A bulk donor with Weyl spin–orbit coupling, in a Zeeman field

In effective atomic units, H = ½p² + 0.6σ·p − σ_z − 1/r, with Pauli matrices σ. Enclose E, the lowest level with J_z = L_z + σ_z/2 = 1/2, in the 3D continuum.

Bounds are rounded outwards (lower ones down, upper ones up). Gaps and percentages come from the printed numbers.

Without the attraction, H₀ has the lowest band ½p² − √((0.6p_x)² + (0.6p_y)² + (0.6p_z − 1)²). At its minimum the spin lies along the field, and the energy is E₀ = −0.6²/2 − 1 = −1.18.

Absorbing the coupling into a matrix gauge field costs at most (0.36 + 0.36 + 0.36)/2, so the diamagnetic inequality gives E ≥ −0.5 − 0.54 − 1 = −2.04. Giving 0.31p² to the attraction puts its lowest level in this sector, n = 1, at −0.5/0.62. Then the band of H₀ − 0.31p² starts at −0.6²/0.76 − 1 = −28/19. Together, E ≥ −2.2802. From above, the trial function e^(−λr) with nℓ, m, spin = 1s, 0, ↑ has ⟨H⟩ = 0.5λ² − λ − 1, and λ = 1 gives E ≤ −1.5.

To prove E ≥ ε, show that H − ε has no negative eigenvalue. For a share t of the kinetic energy, write H − ε = [t(p² + λ²)/2 − 1/r] + W. The bracket is diagonal in the Sturmians, which are Coulomb functions with the common exponent λ and ⟨1/r⟩ = 1, here times i^ℓ. Its entries are tλn − 1, with n = radial nodes + ℓ + 1, so only the first few are negative. If W ≥ 0, then W ≥ WP(PWP)⁻¹PW for any projector P (Aronszajn), and with P on a few Sturmians that leaves a finite matrix. For one function φ, with w = ⟨s, Wφ⟩ on each Sturmian s, the determinant changes sign, so that one negative eigenvalue is lifted, if ⟨φ, Wφ⟩ + Σw²/(tλn − 1) < 0. Sturmians left out of a table have w = 0.

Take t = 0.59, λ = 1.3 and ε = −1.96. Then the band of H₀ − 0.295p² starts at −0.6²/0.82 − 1 = −59/41. That is at least ε + tλ²/2 = −1.46145, so W ≥ 0. For the single Sturmian φ with nℓ, m, spin = 1s, 0, ↑,
  Wφ = [0.533/r + 1.115 + 0.6σ·p − σ_z]φ.
The table has each operator's element between s and φ at λ = 1. By scaling, w is their sum with the weights 1.115/1.3 ≈ 0.85769, 0.6 and −1/1.3 ≈ −0.76923, plus 0.533 for s = φ.
s (nℓ, m, spin) | overlap | σ·p | σ_z | w | tλn − 1 | w²/(tλn − 1)
1s, 0, ↑ | 1 | 0 | 1 | 0.6215 | −0.233 | −1.658
2s, 0, ↑ | −√2/2 | 0 | −√2/2 | −0.06255 | 0.534 | 0.007327
2p, 1, ↓ | 0 | −1 | 0 | −0.6000 | 0.534 | 0.6742
2p, 0, ↑ | 0 | √2/2 | 0 | 0.4243 | 0.534 | 0.3371
The last column and ⟨φ, Wφ⟩ = 0.6215 add up to −0.018 < 0. That lifts the bracket's only negative entry, so E ≥ −1.96.

A mixture φ = Σ c·s does better, at t = 0.41, λ = 1.5 and ε = −1.792. Then the band of H₀ − 0.205p² starts at −0.6²/1.18 − 1 = −77/59. That covers ε + tλ²/2 = −1.33075. With ⟨X⟩ for ⟨s, Xφ⟩ at λ = 1.5,
  w = ⟨s, Wφ⟩ = 0.885·n·c + 0.667⟨1⟩ + 0.6⟨σ·p⟩ − ⟨σ_z⟩.
s (nℓ, m, spin) | c | ⟨1⟩ | ⟨σ·p⟩ | ⟨σ_z⟩ | w | tλn − 1 | w²/(tλn − 1)
1s, 0, ↑ | 20 | 14.276 | −6.5355 | 14.276 | 9.0248 | −0.385 | −211.55
2s, 0, ↑ | −2 | −12.09476 | 0 | −12.09476 | 0.48756 | 0.23 | 1.03
2p, 1, ↓ | 3 | 4.0000 | −20.000 | −4.0000 | −0.022000 | 0.23 | 0.00210
2p, 0, ↑ | −5 | −6.6667 | 14.142 | −6.6667 | 1.8552 | 0.23 | 14.964
3s, 0, ↑ | 0 | 1.6330 | 3.7733 | 1.6330 | 1.7202 | 0.845 | 3.5019
3p, 1, ↓ | 0 | −2.0000 | 2.8284 | 2.0000 | −1.6370 | 0.845 | 3.1713
3p, 0, ↑ | 0 | 3.3333 | −2.0000 | 3.3333 | −2.3100 | 0.845 | 6.3149
3d, 1, ↓ | 0 | 0 | 4.0711 | 0 | 2.4427 | 0.845 | 7.0613
3d, 0, ↑ | 0 | 0 | −3.3240 | 0 | −1.9944 | 0.845 | 4.7073
Here Σ cw = 170.2 and the last column sums to −170.8. Their total is negative, so E ≥ −1.792.

Now P takes all Sturmians with n ≤ N. The upper bound is Rayleigh–Ritz's in the same shells, with its own λ, and both are checked in interval arithmetic.
N | functions | λ | t | lower | upper | gap/binding | seconds, given λ
1 | 1 | 1.4 | 0.55 | −1.95 | −1.50 | 0.78 | 0.009
2 | 4 | 1.5 | 0.42 | −1.783 | −1.728 | 0.096 | 0.009
3 | 9 | 1.5 | 0.4 | −1.7567 | −1.7518 | 0.0085 | 0.009
5 | 25 | 1.5 | 0.4 | −1.754500 | −1.754460 | 7.0e-5 | 0.01
7 | 49 | 1.5 | 0.4 | −1.75448311 | −1.75448284 | 4.7e-7 | 0.01
The binding energy obeys 0.57448284 ≤ E₀ − E ≤ 0.57448311, and relative gaps use its lower end. The earlier lower bounds fall short of the best upper one by 50% (diamagnetic inequality), 92% (shared kinetic energy), 36% (one-function projection) and 6.5% (mixture).

Perturbation theory from −1/2 adds −1 at first order, and −0.54 (ℓ = 1) at second order. Its total, −2.040, is below the best lower bound by 50% of the binding energy.

Keeping only the lowest angular momenta, at N = 5 and the same λ, with t searched afresh:
max ℓ | its weight in ψ at N = 7 (uncertified) | lower | upper
0 | 0.7670 | −1.95 | −1.49
1 | 0.2157 | −1.775 | −1.738
2 | 0.0164 | −1.75545 | −1.75355
3 | 8.7e-4 | −1.754530 | −1.754421

The best Ritz function's moments (uncertified), with the first trial's in brackets, are ⟨1/r⟩ ≈ 1.11 (1.00), ⟨r⟩ ≈ 1.33 (1.50), ⟨σ·p⟩ ≈ −0.829 (0) and ⟨σ_z⟩ ≈ 0.952 (1.00).

Other levels, bounded the same way:
sector | level | lower | upper | level − E ≥ | ≤
J_z = −1/2 | 1 | −1.34565 | −1.34563 | 0.40883 | 0.40886
J_z = 3/2 | 1 | −1.33641 | −1.33639 | 0.41807 | 0.41810
J_z = −3/2 | 1 | −1.25264 | −1.25263 | 0.50184 | 0.50186

Varying a factor on the coupling:
factor | E₀ | binding at least | at most
0.3 | −1.016 | 0.50725 | 0.50726
0.7 | −1.088 | 0.53807 | 0.53809
1 | −1.18 | 0.57448 | 0.57449
1.4 | −1.3528 | 0.63624 | 0.63625